The three lowest ³S levels of H⁻, with the repulsion screened at κ = 0.5

Two electrons move in continuous space around a fixed nucleus of charge 1. In atomic units,
H = p₁²/2 + p₂²/2 − 1/r₁ − 1/r₂ + exp(−0.5r₁₂)/r₁₂.
The ³S sector has L = 0, even parity and antisymmetry in the positions of 1 and 2. Its continuum starts at E∞ = −0.5, the 1s energy of H. Enclose its lowest levels E₁ ≤ E₂ ≤ E₃, relative to the binding energies Bₖ = E∞ − Eₖ, taking the bound on E₄ from a homotopy.

Bounds and the final ranges are rounded outwards (lower ends down, upper ends up), but Ritz values along the path to the nearest. Gaps, shortfalls and margins come from the printed numbers, unless stated otherwise.

The start. Dropping exp(−0.5r₁₂)/r₁₂ leaves the hydrogenic H(0), whose lowest ³S levels are at least −0.62500 (1s2s), −0.55556 (1s3s), −0.53125 (1s4s), −0.52000 (1s5s), −0.51389 (1s6s), −0.51021 (1s7s), −0.50782 (1s8s), −0.50618 (1s9s) and −0.50500 (1s10s).

The homotopy. H(t) = H(0) + t × exp(−0.5r₁₂)/r₁₂ increases with t, so a lower bound on a level holds for all later t. Each step picks a t at which level j is still under the known bound ρ on level j + 1, and bounds level j by Temple's inequality, Eⱼ ≥ ⟨H⟩ − σ²/(ρ − ⟨H⟩), for a function of 101 terms with variance σ². It starts from H(0)'s level 7, and rounds each bound down:
t | known | ⟨H(t)⟩ | σ² | new
1 | E₇ ≥ −0.50782 | −0.509816 | 7.68e-8 | E₆ ≥ −0.50986
1 | E₆ ≥ −0.50986 | −0.512776 | 1.56e-6 | E₅ ≥ −0.51332
1 | E₅ ≥ −0.51332 | −0.5179517 | 4.809e-6 | E₄ ≥ −0.51899
So the index falls from 7 to 4, and that level's Ritz value at t = 1 is −0.51897.

The lowest Ritz values along the path, in the homotopy's space of 101 terms:
t | E₁ | E₂ | E₃ | E₄ | E₅
0 | −0.62500 | −0.55556 | −0.53125 | −0.52000 | −0.51389
0.25 | −0.61996 | −0.55421 | −0.53069 | −0.51972 | −0.51373
0.5 | −0.61549 | −0.55298 | −0.53018 | −0.51945 | −0.51357
0.75 | −0.61149 | −0.55185 | −0.52970 | −0.51921 | −0.51343
1 | −0.60791 | −0.55080 | −0.52925 | −0.51897 | −0.51329

Temple and Lehmann. Take the bound on E₄ as ρ = −0.51899. No level lies between E₃ and ρ, so (H − E₃)(H + 0.51899) ≥ 0. Any ψ with ⟨H⟩ < −0.51899 and variance σ² then gives E₃ ≥ ⟨H⟩ − σ²/(−0.51899 − ⟨H⟩). Temple's bound uses the third Rayleigh–Ritz function, and Lehmann's the function that maximizes the right-hand side, among
ψ = P(Ω) exp(−r₁ − 0.16r₂) + P(Ω − 2) exp(−r₁ − 0.4r₂) + P(Ω − 2) exp(−1.5r₁ − 1.5r₂) − (1 ↔ 2),
where each P(n) is any polynomial of degree n in r₁, r₂, r₁₂ (absent for n < 0). The table gives the Ritz upper bound, that function's variance, the two lower bounds, and the gap from Lehmann to Ritz.
Ω | terms | Ritz | σ² | Temple | Lehmann | gap/B₃ | seconds
1 | 4 | −0.031 | 0.122 | – | – | – | 0.02
2 | 11 | −0.5277 | 6.30e-5 | −0.5350 | −0.5321 | 0.15 | 0.06
3 | 25 | −0.52916 | 1.96e-4 | −0.549 | −0.52939 | 0.0079 | 0.1
4 | 48 | −0.529249 | 2.44e-6 | −0.52949 | −0.529275 | 8.9e-4 | 0.3
5 | 83 | −0.529250 | 5.81e-7 | −0.529307 | −0.529262 | 4.1e-4 | 0.7
6 | 132 | −0.5292501 | 5.75e-8 | −0.5292558 | −0.5292525 | 8.2e-5 | 2
7 | 198 | −0.52925012 | 7.01e-9 | −0.52925081 | −0.52925036 | 8.2e-6 | 4
Up to Ω = 1 the Ritz value exceeds −0.51899, so no lower bound is given. At Ω = 3, by the unrounded values, Lehmann gives up about 0.0059 in ⟨H⟩ to cut σ² from 1.96e-4 to 2.62e-5. Interval arithmetic certifies −0.52925036 ≤ E₃ ≤ −0.52925012, and the upper bound gives the scale B₃ ≈ 0.02925.

A certificate of 12 terms:
ψ = (1 − 0.12793r₂ − 0.000016645r₁₂ + 0.0064079r₂² + 0.00000085235r₂r₁₂ − 0.00013472r₂³ + 0.00000074928r₂⁴) exp(−r₁ − 0.16r₂) + (−1.0012 − 0.11139r₂ − 0.0046808r₂² + 0.0000031391r₁₂²) exp(−r₁ − 0.4r₂) + (0.000035428r₂r₁₂) exp(−1.5r₁ − 1.5r₂) − (1 ↔ 2)
has ⟨H⟩ ≈ −0.5226837 and σ² ≈ 2.439e-5. Subtracting 2.439e-5/0.0036937 gives E₃ ≥ −0.529287, which is 0.0013 B₃ short of the upper bound. Refitting without each term in turn, with unrounded coefficients, multiplies the shortfall by 6.8, 7.6, 1.0, 8.6, 1.0, 8.6, 4.9, 6.7, 6.2, 3.5, 1.0, 1.0.

Uncertified moments of three trial functions for E₃, where a cusp is the mean logarithmic slope of ψ at contact:
function | Ritz, Ω = 3 | Lehmann, Ω = 3 | Ritz, Ω = 7
⟨r₁⟩ = ⟨r₂⟩ | 13.78 | 21.25 | 13.56
⟨r₁₂⟩ | 26.12 | 41.03 | 25.67
⟨1/r₁₂⟩ | 0.05092 | 0.02593 | 0.05157
cusp in r₁ (Kato's value: −1) | −1.003 | −1.000 | −1.000

Level 2. The lower bound on E₃, rounded down, now serves as ρ = −0.5293, with
ψ = P(Ω) exp(−r₁ − 0.37r₂) + P(Ω − 2) exp(−1.5r₁ − 1.5r₂) − (1 ↔ 2).
Ω | terms | Ritz | σ² | Temple | Lehmann | gap/B₂ | seconds
1 | 4 | −0.441 | 0.144 | – | – | – | 0.03
2 | 10 | −0.5478 | 0.00336 | −0.73 | −0.588 | 0.79 | 0.04
3 | 21 | −0.55075 | 2.15e-5 | −0.5518 | −0.55110 | 0.0069 | 0.1
4 | 38 | −0.550795 | 1.31e-5 | −0.55141 | −0.550854 | 0.0012 | 0.2
5 | 63 | −0.5507979 | 5.28e-7 | −0.550823 | −0.5508050 | 1.4e-4 | 0.6
6 | 97 | −0.5507980 | 9.37e-8 | −0.5508024 | −0.5507995 | 3.0e-5 | 1
7 | 142 | −0.55079804 | 1.12e-8 | −0.55079857 | −0.55079820 | 3.1e-6 | 3
Up to Ω = 1 the Ritz value exceeds −0.5293, so no lower bound is given. At Ω = 2, by the unrounded values, Lehmann gives up about 0.0011 in ⟨H⟩ to cut σ² from 0.00336 to 7.14e-4. So −0.55079820 ≤ E₂ ≤ −0.55079804, and the upper bound gives the scale B₂ ≈ 0.05080.

A certificate of 11 terms:
ψ = (r₁₂ + 0.961r₂² − 0.17r₁r₂ + 0.202r₁r₁₂ − 0.111r₁₂² − 0.126r₂³ + 0.00797r₁r₂² − 0.0108r₁r₁₂² + 0.00394r₁₂³) exp(−r₁ − 0.37r₂) + (0.225r₂ − 0.77r₂r₁₂) exp(−1.5r₁ − 1.5r₂) − (1 ↔ 2)
has ⟨H⟩ ≈ −0.550708 and σ² ≈ 1.14e-5. Subtracting 1.14e-5/0.021408 gives E₂ ≥ −0.55125, which is 0.0089 B₂ short of the upper bound. Refitted without each term in turn, the shortfall grows by factors of 8.0, 100, 2.2, 2.4, 4.0, 130, 1.3, 1.6, 2.2, 1.1, 2.3.

Where the slack in E₂ is. By quadrature, each range of the larger distance holds these shares of the Ritz function's probability and variance:
max(r₁, r₂) | probability at Ω = 6 | σ² at Ω = 2 | σ² at Ω = 6
below 0.5 | < 0.1% | 4.4% | 9.3%
0.5 to 3 | 0.9% | 54.3% | 29.8%
3 to 10 | 13.4% | 34.3% | 41.7%
10 to 40 | 85.7% | 7.0% | 19.2%
above 40 | < 0.1% | < 0.1% | < 0.1%

Level 1. The lower bound on E₂, rounded down, now serves as ρ = −0.5508, with
ψ = P(Ω) exp(−r₁ − 0.56r₂) + P(Ω − 2) exp(−1.5r₁ − 1.5r₂) − (1 ↔ 2).
Ω | terms | Ritz | σ² | Temple | Lehmann | gap/B₁ | seconds
0 | 1 | −0.49 | 0.165 | – | – | – | 0.01
1 | 4 | −0.603 | 0.00688 | −0.74 | −0.636 | 0.31 | 0.02
2 | 10 | −0.60784 | 1.12e-4 | −0.6099 | −0.60837 | 0.0049 | 0.04
3 | 21 | −0.607909 | 1.79e-5 | −0.60823 | −0.607958 | 4.5e-4 | 0.1
4 | 38 | −0.6079126 | 6.90e-7 | −0.607925 | −0.6079178 | 4.8e-5 | 0.3
6 | 97 | −0.60791272 | 2.86e-8 | −0.60791323 | −0.60791295 | 2.1e-6 | 1
Up to Ω = 0 the Ritz value exceeds −0.5508, so no lower bound is given. At Ω = 2, by the unrounded values, Lehmann gives up about 9.2e-5 in ⟨H⟩ to cut σ² from 1.12e-4 to 3.49e-5. So −0.60791295 ≤ E₁ ≤ −0.60791272, and the upper bound gives the scale B₁ ≈ 0.1079.

A certificate of 10 terms:
ψ = (1 − 0.443r₂ + 0.143r₁₂ + 0.146r₂² − 0.0463r₁r₂ − 0.0224r₁² + 0.0614r₁r₁₂ + 0.00176r₁r₂²r₁₂ − 0.00326r₁r₂r₁₂² + 0.00142r₁r₁₂³) exp(−r₁ − 0.56r₂) − (1 ↔ 2)
has ⟨H⟩ ≈ −0.607723 and σ² ≈ 3.87e-5. Subtracting 3.87e-5/0.056923 gives E₁ ≥ −0.60841, which is 0.0046 B₁ short of the upper bound. Refitted without each term in turn, the shortfall grows by factors of 2.6, 2.8, 8.4, 20, 5.1, 1.8, 4.6, 3.1, 3.1, 2.5.

What mattered for E₁. With the space at Ω = 4 restricted in one way at a time, the unrounded bounds lie this far from the unrounded Ritz value at Ω = 6, in units of B₁:
restriction | terms | Ritz above | Lehmann below
full space | 38 | 7.0e-7 | 4.6e-5
without exp(−1.5r₁ − 1.5r₂) | 35 | 1.1e-6 | 6.2e-5
no r₁₂ in P | 17 | 0.0024 | 0.031
even powers of r₁₂ in P | 24 | 4.0e-4 | 0.016
P linear in r₁₂ | 28 | 1.4e-4 | 0.0053
P quadratic in r₁₂ | 34 | 7.9e-6 | 4.6e-4

What the starting level buys:
start at t = 0 | steps in t | E₄ ≥ | margin over E₃'s upper bound, in B₃
E₄ ≥ −0.52 | none | −0.52 | 0.32
E₅ ≥ −0.51389 | 1 | −0.51901 | 0.35
E₆ ≥ −0.51021 | 1, 1 | −0.519 | 0.35
E₇ ≥ −0.50782 | 1, 1, 1 | −0.51899 | 0.35
E₈ ≥ −0.50618 | 1, 1, 1, 1 | −0.51899 | 0.35
E₉ ≥ −0.505 | 1, 1, 1, 1, 1 | −0.51899 | 0.35

What follows. One unit of energy is about 27.211 eV, and the approximate values come from the lower ends. The last 2 columns show how far each lower bound falls short of the best upper one, divided by that level's scale.
k | Bₖ | ≈ Bₖ in eV | H(0) | Lehmann
1 | 0.10791272 to 0.10791295 | 2.94 | 0.16 | 2.1e-6
2 | 0.05079804 to 0.05079820 | 1.38 | 0.094 | 3.1e-6
3 | 0.02925012 to 0.02925036 | 0.796 | 0.068 | 8.2e-6
The fourth ³S level is bound by at most 0.019.